A two-dimensional electron and a repulsive charge in a magnetic field and a parabolic dot: moment bounds

In effective atomic units H = ½(p + A)² + 2r² + 1/r in the continuum plane, with A_φ = 1.5r and no spin. Enclose E, the lowest level that goes as e^(imφ) with m = −3.

Bounds are rounded outwards (lower ones down, upper ones up). Gaps and percentages come from the printed numbers.

The radial potential is 4.5/r² + 1/r − 4.5 + 3.125r². Without the charge, the lowest radial function is g = r³ exp(−1.25r²), at 5.5. Write E = 5.5 − b. Then b < 0, and g as a trial gives b ≥ −0.876 > −2.5.

The true radial function ψ is positive, so μⱼ = ∫rʲgψ dr are moments of a positive measure. Testing the equation against rʲg gives (b + 2.5j)μⱼ₊₁ = −μⱼ + ½j(j + 6)μⱼ₋₁. From μ₀ = 1,
  μ₁ = −1/b
  μ₂ = (−μ₁ + (7/2)μ₀)/(b + 2.5) = (2 + 7b)/[b(5 + 2b)]
  μ₃ = (−μ₂ + 8μ₁)/(b + 5) = (−42 − 23b)/[b(5 + 2b)(5 + b)]
  μ₄ = (−μ₃ + (27/2)μ₂)/(b + 7.5) = (354 + 1045b + 189b²)/[b(5 + 2b)(5 + b)(15 + 2b)]
  μ₅ = (−μ₄ + 20μ₃)/(b + 10) = (−12954 − 9625b − 1109b²)/[b(5 + 2b)(5 + b)(15 + 2b)(10 + b)]
  μ₆ = (−μ₅ + (55/2)μ₄)/(b + 12.5) = (220608 + 613470b + 163643b² + 10395b³)/[b(5 + 2b)(5 + b)(15 + 2b)(10 + b)(25 + 2b)]

So every Hankel determinant of the moments is positive. Each is cleared of positive factors here, and solved within the interval left so far.
  μ₀μ₂ − μ₁²: −5 + 7b² > 0, so b ≤ −0.84515.
  μ₁μ₃ − μ₂²: 190 + 55b − 227b² − 49b³ > 0, which gains nothing at this precision.
  3×3, from μ₀ to μ₄: −15750 + 21375b + 68550b² − 11050b³ − 59960b⁴ − 21054b⁵ − 1960b⁶ > 0, so b ≤ −0.86451.
  3×3, from μ₁ to μ₅: 31171500 + 41782500b − 14477025b² − 45159750b³ − 31110640b⁴ − 9271562b⁵ − 1225554b⁶ − 58408b⁷ > 0, so b ≥ −0.86527.

To illustrate, take b a little off the final result. At b = −0.88, μ₁ to μ₃ are 1.13636, 1.45903 and 1.85240, and the matrix from μ₁ has pivots 1.14 and −0.021. At b = −0.85, μ₁ to μ₄ are 1.17647, 1.40820, 1.92857 and 2.56874, and the matrix from μ₀ has pivots 1.00, 0.0241 and −2.5. So both are excluded.

Exact root isolation continues this, with abs(b) taken at the last upper bound:
last moment | degree in b | b ≥ | b ≤ | gap/abs(b) | seconds
μ₂ | 2 | −0.876 | −0.845 | 0.036 | <0.001
μ₃ | 3 | −0.876 | −0.845 | 0.036 | 0.001
μ₄ | 6 | −0.876 | −0.864 | 0.014 | 0.002
μ₅ | 7 | −0.86527 | −0.86451 | 8.8e-4 | 0.002
μ₆ | 12 | −0.86527 | −0.86494 | 3.8e-4 | 0.006
μ₇ | 14 | −0.864975 | −0.864948 | 3.1e-5 | 0.008
μ₈ | 20 | −0.864975 | −0.864963 | 1.4e-5 | 0.02
μ₉ | 22 | −0.8649645 | −0.8649634 | 1.3e-6 | 0.02
μ₁₀ | 30 | −0.86496448 | −0.86496403 | 5.2e-7 | 0.04
So 6.36496403 ≤ E ≤ 6.36496448. First-order theory gives b ≈ −√2.5·Γ(7/2)/Γ(4) ≈ −0.8758, which overstates the repulsion by 1.3%.